The lowest ¹D level of Ca¹⁶⁺, by a homotopy in the repulsion

Ca¹⁶⁺ has four electrons around a clamped point nucleus of charge Z = 20. In the continuum, H = Σᵢ(pᵢ²/2 − 20/rᵢ) + Σᵢ<ⱼ 1/rᵢⱼ hartree. The sector ¹D has spin 0, L = 2 and even parity, with multiplets at E₁ ≤ E₂ ≤ …. Enclose E₁, starting from the fact that E₄ and the levels below it are at least what they would be without repulsion.

Bounds on energies are rounded outwards (lower ones down, upper ones up). Gaps and distances come from the printed numbers.

In lengths 1/Z, H/Z² = H₀ + λV, where H₀ is hydrogenic, V is the repulsion and λ = 1/Z. As V ≥ 0, each level eₖ(λ) rises with λ, so a lower bound proved at one λ holds at all larger ones. Near λ = 0:
k | configuration | eₖ(0) | slope
1 | 1s²2p² | −5/4 ≥ −1.25000 | 1.7472
2 | 96.8% 1s²2s3d and 3.2% 1s²2p3p | −85/72 ≥ −1.18056 | 1.3536
3 | 96.8% 1s²2p3p and 3.2% 1s²2s3d | −85/72 ≥ −1.18056 | 1.4139
4 | 99.5% 1s²2s4d, 0.5% 1s²2p4p and traces of others | −37/32 ≥ −1.15625 | 1.2084

Temple's inequality needs a lower bound on e₂ above the trial energy. To first order, e₁ passes e₂(0) at Z = 1.7472/0.06944 = 25.2. So we start higher, from ρ = e₄(0), and raise λ, if there's room, until the level beneath has nearly reached ρ. The Lehmann–Goerisch method, in ball arithmetic, then bounds all levels under ρ from below, and the best bound so far on the top one is the next ρ. The trial functions are sums of Gaussians exp(−Σ aᵢⱼ rᵢ·rⱼ) times (uₓ + iu_y)(vₓ + iv_y), with u and v linear in the rᵢ, projected on ¹D.

1. λ = 0.0151, with ρ = −1.15625 ≤ e₄. First order would put e₃ at −1.1592. With 320 Gaussians (410 s) the Ritz values are −1.22391, −1.16031 and −1.15942, and the lower bounds −1.22399, −1.16250 and −1.16199. The top Ritz value is 0.00317 below ρ, and the new bound on e₃ is 0.00257 below that.
2. λ = 0.0151, with ρ = −1.16199 ≤ e₃. First order would put e₂ at −1.1601. With 280 Gaussians (300 s) the Ritz values are −1.22391 and −1.16031. The last isn't below ρ, so the step fails, and we keep e₂ ≥ −1.16250.

So E₂ ≥ −1.16250Z² for every Z ≤ 66.2. The chain has kept 74% of the distance from e₂(0) to e₄(0). With this ρ, one vector of 240 Gaussians, reoptimized for each Z, gives the following, where gaps are relative to the upper bound's rise above e₁(0).
Z | e₁ ≤ | distance below ρ | e₁ ≥ | gap
19 (K¹⁵⁺) | −1.161680 | −0.000820 | no bound | –
20 (Ca¹⁶⁺) | −1.165921 | 0.003421 | −1.166187 | 0.32%
21 (Sc¹⁷⁺) | −1.169775 | 0.007275 | −1.169891 | 0.14%
23 (V¹⁹⁺) | −1.176512 | 0.014012 | −1.176567 | 0.075%

For Z = 20, multiplying by 400 gives −466.475 ≤ E₁ ≤ −466.368 and E₂ − E₁ ≥ 1.3. The bare e₂(0) would have been 0.015 too low. No such chain can start above H₀'s continuum, which is no higher than −9/8 in this sector. To first order e₁ gets there at Z = 14.